Density-matrix conditions for the anion of cyclobutenedione in the Pariser–Parr–Pople model

The neutral parent is C₄H₂O₂, with the SMILES O=C1C=CC1=O. Its six heavy atoms, numbered in that order, have one π orbital each, and the six bonds are 1–2–3–4–5–6 and 2–5. The Hamiltonian is H = −t Σ hᵢⱼ + Σ εᵢnᵢ + U Σ nᵢ↑nᵢ↓ + Σ Vᵢⱼ(nᵢ − 1)(nⱼ − 1), where hᵢⱼ = Σσ (c†ᵢσ cⱼσ + h.c.) hops along a bond. Here t = 2.4 eV and U = 8 eV. The site energy εᵢ is −4 eV on oxygens 1 and 6, and 0 elsewhere. The geometry is idealized as flat, with bonds of 1.4 Å, regular rings and radial bonds from the rings. The last sum has each pair of atoms once. At r Å apart, Vᵢⱼ is the screened form U/(2√(1 + 0.6117r²)) rounded to 0.01 eV, which at the shortest distances gives 2.70 eV at 1.40 Å, 2.17 eV at 1.98 Å and 1.77 eV at 2.59 Å.

We bound E₀, the lowest energy of this finite lattice model with seven π electrons and any spin, by minimizing ⟨H⟩ under conditions that every two-electron density matrix obeys. The dual solutions are verified in interval arithmetic.

Bounds are rounded outwards (lower ones down, upper ones up). Gaps, gains and their percentages come from the printed numbers.

The Hückel levels are −6.333, −4.887, −3.158, 0.551, 0.691 and 5.136 eV, so seven free electrons leave an open shell, with one in the orbital at 0.551 eV. The best determinant found gives E₀ ≤ −14.070 eV and a Lanczos vector of spin 1/2 over 300 determinants gives E₀ ≤ −14.828 eV, a correlation energy of 0.758 eV.

Averaged over spin rotations and the symmetry (1↔6, 2↔5, 3↔4), the one- and two-electron density matrices have 201 distinct entries, which fix ⟨H⟩ and are tied by ⟨Σnᵢ⟩ = 7 and ⟨c†c(Σnᵢ − 7)⟩ = 0. Condition D asks for ⟨A†A⟩ ≥ 0 for every combination A of products cc, which gives blocks of 21 singlet and 15 triplet pairs. Alone, it lets all 21 electron pairs take the ground state of two electrons with the one-body terms divided by 6, after the products of charges are expanded. That energy is at least −3.5465 eV for a singlet and −3.5136 eV for a triplet, so E₀ ≥ 31.88 + 21×(−3.5465) = −42.5965 eV. This puts 4.91 electrons in one orbital.

Q does the same for c†c†, and G for c†c less a constant, with 36 charge and 36 spin operators. T1 and T2 ask for ⟨A†A + AA†⟩ ≥ 0 with A made of ccc or of c†cc, in which three-electron terms cancel; T2 has 216 spin-½ and 90 spin-3/2 operators. Symmetry splits the blocks further.

conditions | largest block | seconds | E₀ ≥ | gap/correlation energy
DQ | 12 | 0.1 | −15.811 | 130%
DG | 18 | 0.3 | −15.774 | 125%
DQG | 18 | 0.3 | −15.143 | 42%
DQG + T1 | 35 | 0.6 | −14.990 | 21%
DQG + T2 terms within a bond | 21 | 0.4 | −15.143 | 42%
DQG + T2 terms on any two atoms | 48 | 0.6 | −15.121 | 39%
DQG + T1 + T2 | 108 | 3.4 | −14.911 | 11%
DQG at Sᶻ = ½, without the spin average | 36 | 2.2 | −14.986 | 21%

The optima found violate the missing conditions by these lowest eigenvalues, for A with a unit vector of coefficients over distinct products of spin orbitals.

optimum | Q (singlet, triplet) | G (charge, spin) | T1 (spin ½, 3/2) | T2 (spin ½, 3/2)
D | −2.4, −2.4 | −7.5, −12 | −2.5, −2.5 | −12, −12
DQ | imposed | −0.11, −0.087 | −0.070, −0.030 | −0.16, −0.11
DG | −0.064, −0.027 | imposed | −0.056, −0.032 | −0.076, −0.041
DQG | imposed | imposed | −0.022, −0.015 | −0.027, −0.022
DQG + T1 | imposed | imposed | imposed | −0.012, −0.011

A most violated T2 operator at the DQG optimum has 0.2%, 55.9% and 43.9% of its weight on one, two and three atoms. Of the 0.232 eV that T1 and T2 gain together, T1 alone brings 66% and T2 within bonds 0%. Taking one block out of DQG lowers its unrounded bound (in eV) by 0.464 for Q's singlets, 0.279 for D's singlets, 0.247 for G's spin block, 0.198 for G's charge block and 0.057 for Q's triplets, and by under 0.001 for D's triplets. Some of the uncertified optimal moments compare with the symmetry-averaged trial state's as follows.

moment | DQ | DQG | all five | trial state
⟨n₁⟩ | 1.519 | 1.552 | 1.562 | 1.565
⟨n₂⟩ | 0.913 | 0.878 | 0.862 | 0.847
⟨n₃⟩ | 1.068 | 1.070 | 1.076 | 1.087
⟨n₁↑n₁↓⟩ | 0.525 | 0.564 | 0.577 | 0.583
⟨n₂↑n₂↓⟩ | 0.094 | 0.120 | 0.125 | 0.126
⟨n₃↑n₃↓⟩ | 0.152 | 0.169 | 0.187 | 0.201
⟨h₁₂⟩ | 1.225 | 1.235 | 1.250 | 1.270
⟨h₂₃⟩ | 1.042 | 1.013 | 1.059 | 1.134
⟨h₂₅⟩ | 0.520 | 0.547 | 0.504 | 0.437
⟨h₃₄⟩ | 0.908 | 0.888 | 0.846 | 0.771
⟨S₁·S₂⟩ | −0.291 | −0.208 | −0.208 | −0.209
⟨S₂·S₃⟩ | −0.262 | −0.180 | −0.175 | −0.180
⟨S₂·S₅⟩ | −0.070 | −0.059 | −0.039 | −0.025
⟨S₃·S₄⟩ | −0.185 | −0.130 | −0.087 | −0.034
natural occupation 3 | 1.925 | 1.912 | 1.915 | 1.929
natural occupation 4 | 0.870 | 0.871 | 0.917 | 0.998
natural occupation 5 | 0.250 | 0.247 | 0.196 | 0.091

As the electron number N varies, the first three rungs give these lower bounds.

N | best determinant | trial spin | E₀ ≤ | DQ | DG | DQG | last gap/correlation energy
4 | −15.890 | 0 | −16.440 | −17.010 | −16.580 | −16.553 | 21%
5 | −18.714 | 1/2 | −19.656 | −20.697 | −20.091 | −19.938 | 30%
6 | −18.848 | 0 | −20.059 | −21.089 | −20.293 | −20.195 | 11%
7 | −14.070 | 1/2 | −14.828 | −15.811 | −15.774 | −15.143 | 42%
8 | −6.906 | 0 | −7.329 | −7.820 | −7.918 | −7.468 | 33%